Is there a gap in a qubit chain with the move 0100 ↔ 1000?

Each site of an infinite chain has the states |0⟩, |1⟩, and H = Σhᵢ, where hᵢ acts on 4 consecutive sites as P₁ + 2P₂, with orthogonal projectors on
P₁: 2|0100⟩ − |1000⟩
P₂: the span of |0001⟩, |0010⟩, |0110⟩
Bound Δ, the infimum of the positive spectrum over all finite defects and domain walls between zero-energy states.

All bounds are rounded outwards (lower ones down, upper ones up). The percentage width comes from the printed bounds.

The moves conserve the count N(1). Up to period 3, the repeating patterns on which no term acts are 0, 1 and 01.

Upper bounds. H maps a finite defect in such patterns only to other shapes and positions of it, and any positive level among these is at least Δ (z is the Bloch phase per step, tried at ±1). A search of hundreds of defects for low levels gave these examples:
- …000 1 000… only hops, in steps of 1. On it 5H = 25 − 2z − 2z⁻¹. At z = 1 this is 21/5.
- …000 111… cannot move. On it H = 2.
- …111 000 111… and …111 0100 111… form a closed class, which stays in place. On it 5H = [[11,−2], [−2,4]]. Here the lowest level is (15 − √65)/10 ≤ 0.6938.
- …111 000… reaches more than 1000 shapes. Keeping 3, 10, 40, 200, 1000 of them, always adding the narrowest neighbour (widths up to 3, 6, 8, 11, 14), and minimizing ⟨H²⟩/⟨H⟩, which ignores zero modes, gives Δ ≤ 0.0434, 0.0260138, 0.0260137, 0.0260137, 0.0260137.

On 5 sites, h₁+h₂ splits the strings on which it acts into connected classes:
00001 (and 7 more with this spectrum): 2
00010: 4
00100 01000 10000: [[14,−2,0], [−2,5,−2], [0,−2,1]]/5, characteristic polynomial 25x³ − 100x² + 81x − 2, eigenvalues 0.0255, 1.09, 2.89
01001 10001: [[4,−2], [−2,11]]/5, characteristic polynomial 5x² − 15x + 8, eigenvalues (15 − √65)/10, (15 + √65)/10
10100 11000: [[4,−2], [−2,1]]/5, eigenvalues 0, 1

On 7 sites, h₁+h₂+h₃+h₄ has these lowest classes:
0000100 0001000 0010000 0100000 1000000: [[24,−2,0,0,0], [−2,25,−2,0,0], [0,−2,15,−2,0], [0,0,−2,5,−2], [0,0,0,−2,1]]/5, characteristic polynomial 625x⁵ − 8750x⁴ + 42700x³ − 83350x² + 51811x − 1292, eigenvalues 0.0260, 1.09, 3.00, 4.53, …
0100100 0101000 0110000 1000100 1001000 1010000 1100000: [[18,−2,0,−2,0,0,0], [−2,5,−2,0,0,0,0], [0,−2,11,0,0,0,0], [−2,0,0,25,−2,0,0], [0,0,0,−2,15,−2,0], [0,0,0,0,−2,5,−2], [0,0,0,0,0,−2,1]]/5, eigenvalues 0.0260, 0.825, 1.09, 2.31, …
0100111 1000111 (and 3 more with this spectrum): [[4,−2], [−2,11]]/5, characteristic polynomial 5x² − 15x + 8, eigenvalues (15 − √65)/10, (15 + √65)/10
0101001 0110001: [[4,−2], [−2,21]]/5, characteristic polynomial 5x² − 25x + 16, eigenvalues (25 − √305)/10, (25 + √305)/10
0110100 0111000: [[14,−2], [−2,1]]/5, characteristic polynomial 5x² − 15x + 2, eigenvalues (15 − √185)/10, (15 + √185)/10
1100100 1101000 1110000: [[14,−2,0], [−2,5,−2], [0,−2,1]]/5, characteristic polynomial 25x³ − 100x² + 81x − 2, eigenvalues 0.0255, 1.09, 2.89
1110100 1111000: [[4,−2], [−2,1]]/5, eigenvalues 0, 1

Lower bounds. Let εₘ be the least nonzero level of m consecutive terms with open ends. Terms more than 3 apart commute, so their products are ≥ 0, and ‖h‖ ≤ 2. Squaring the block and adding its translates, as Knabe did, then gives Δ ≥ (mεₘ − 3² × 2)/(m − 3), which no length below makes positive. More flexibly, a semidefinite program makes Σᵢⱼhᵢhⱼ/(m − |i − j|) − γΣhᵢ/m + Y⊗1 − 1⊗Y ≥ 0 on the block, where Y acts on the excited states of m − 1 terms, within each class of strings that they connect. Over all translates Y cancels and only distant products are missing, so H² ≥ γH and Δ ≥ γ.
m | largest matrix | εₘ ≥ | in the class of | unknowns in Y | γ | seconds
4 | 7 | 0.0254 | 1100100 | 55 | fails (≈ −0.15) | 0.05
5 | 12 | 0.0254 | 11100100 | 147 | 0.025950 | 0.4
6 | 18 | 0.0254 | 011100100 | 384 | 0.025999 | 0.8
7 | 30 | 0.0254 | 0011100100 | 979 | 0.0260119 | 2
8 | 55 | 0.0254 | 00111100100 | – | not run | 0.2
9 | 88 | 0.0254 | 001111100100 | – | not run | 0.3

What mattered at m = 7. Each version of that inequality is limited by a worst block state (uncertified), whose products at distance 0, 1, … add up to about the best γ, in units of its energy. With Y = 0 it has ≈0, ≈0, ≈0, 39, ≈0, ≈0, 61% of its energy on successive terms (averaged over degenerate states), whereas Y forces equal shares.
version | % of its energy in the leading parts of h | products by distance | γ
Y = 0 | P₁: 61, P₂: 39 | 1.390, ≈0, ≈0, −2.159, ≈0, ≈0, ≈0 | none
no products beyond distance 3 | P₁: 77, P₂: 23 | 1.2283, −1.2665, 0.0647, −0.0006 | 0.025925
full | P₁: 77, P₂: 23 | 1.2281, −1.2665, 0.0649, −0.0006, ≈0, ≈0, ≈0 | 0.0260119

So 0.0260119 ≤ Δ ≤ 0.0260137, a width of 0.0069% of the upper bound.